Diffusion coefficient of an exclusion process with longer or concerted jumps

Each site of an infinite chain is empty (0) or holds a particle (1). Strings of adjacent sites change at these rates:
0100 ⇌ 0010: 2 both ways
0101 ⇌ 0011: 2 both ways
1100 ⇌ 1010: 2 both ways
1101 ⇌ 1011: 4 both ways
110 ⇌ 011: 1/2 both ways
In equilibrium the sites are independent, and 0, 1 have probabilities 1/2, 1/2. Particles are conserved, so there is no gap: if nothing else is conserved, hydrodynamics predicts that a wave of small wave number k relaxes at the rate Dk². Bound the Green–Kubo coefficient D.

Bounds are rounded outwards (lower ones down, upper ones up). Percentages come from the printed bounds, and the one after “at least” is rounded down.

The density is 1/2, and the particle number's variance per site is χ = 1/4. By the Varadhan–Spohn formula, Dχ is the infimum of ΣPc(d + δG)². The sum is over the forward moves, of probability P, rate c and particle displacement d, and δG is the change in any weighted count G of local patterns. G = 0 gives Dχ ≤ (1/16)(2) + (1/16)(2) + (1/16)(2) + (1/16)(4) + (1/8)(1/2)(4) = 7/8, so D ≤ 7/2.

Upper bounds. Let N count a pattern, with * for any site. Scaling one count optimally removes b²/A, where b = ΣPc·d·δG and A = ΣPc·δG². For G = N(1*11) − N(11*1), the flux Pc splits by (d, δG) as (1, −1): 9/64, (1, 0): 39/128, (1, 1): 5/32, (1, 2): 3/128, (2, −2): 1/1024, (2, −1): 3/256, (2, 0): 19/512, (2, 1): 3/256, (2, 2): 1/1024. The distinct gains from a pattern of up to 4 sites that contains no 0, alone or less its mirror image:
G | b | A | D ≤
N(1*11) | 1/32 | 37/128 | 3.487
N(1*11) − N(11*1) | 1/16 | 27/64 | 3.463

Lower bounds. Take other reversible rates a, of either sign, on the same moves, such that forward minus backward rates in a window equal h(window less its last site) − h(window less its first). Then ΣPa·δG = 0 for every G, and Cauchy–Schwarz gives Dχ ≥ (ΣPad)²/Σ(Pa²/c).
With each rule padded to 4 sites (an odd extra site goes on the right), take a = 5 for 0100→0010, 7 for 0101→0011, 7 for 1100→1010, 9 for 1101→1011, 3 for 1100→0110, 3 for 1101→0111. Then h = 5[*1*] + 2[*11] − 2[1*1] + 5[11*], where brackets test a pattern. So Dχ ≥ (5/2)²/(471/64), and D ≥ 3.397.
With each rule padded to 6 sites (an odd extra site goes on the right), take a = 6 for 001000→000100, 5 for 001001→000101, 5 for 101000→100100, 4 for 101001→100101, 7 for 001010→000110, 8 for 001011→000111, 6 for 101010→100110, 7 for 101011→100111, 7 for 011000→010100, 6 for 011001→010101, 8 for 111000→110100, 7 for 111001→110101, 10 for 011010→010110, 11 for 011011→010111, 11 for 111010→110110, 12 for 111011→110111, 3 for 011000→001100, 3 for 011001→001101, 3 for 011010→001110, 3 for 011011→001111, 3 for 111000→101100, 3 for 111001→101101, 3 for 111010→101110, 3 for 111011→101111. Then h = 6[**1**] − [**1*1] + [**11*] + 2[**111] + [*1**1] − 2[*1*1*] − 2[*1*11] + 4[*11**] + 2[*111*] + [1**1*] − [1*1**] − 2[11*1*] + 2[111**]. So Dχ ≥ (21/8)²/(1029/128), and D ≥ 24/7.

Optimizing over all patterns, or all such rates, within a window:
sites | independent choices of a | D ≥ | D ≤ | seconds
2 | – | – | 3.500 | <0.01
3 | – | – | 3.500 | <0.01
4 | 3 | 3.400 | 3.4630 | <0.01
5 | – | – | 3.4603 | 0.02
6 | 8 | 3.434 | 3.4596 | 0.08
7 | – | – | 3.45933 | 0.3
8 | 27 | 3.4557 | 3.45927 | 1
10 | 102 | 3.45832 | – | 2

So 3.45832 ≤ D ≤ 3.45927, a width of 0.027% of the upper bound. The uncorrelated estimate G = 0 is too high by at least 1.1%. With the same rates at other densities (a on 8 sites, G on 7):
density | bound from G = 0 | D ≥ | D ≤
1/10 | 2.220 | 2.215 | 2.216
1/4 | 2.625 | 2.602 | 2.604
3/4 | 4.625 | 4.598 | 4.602
9/10 | 5.420 | 5.413 | 5.415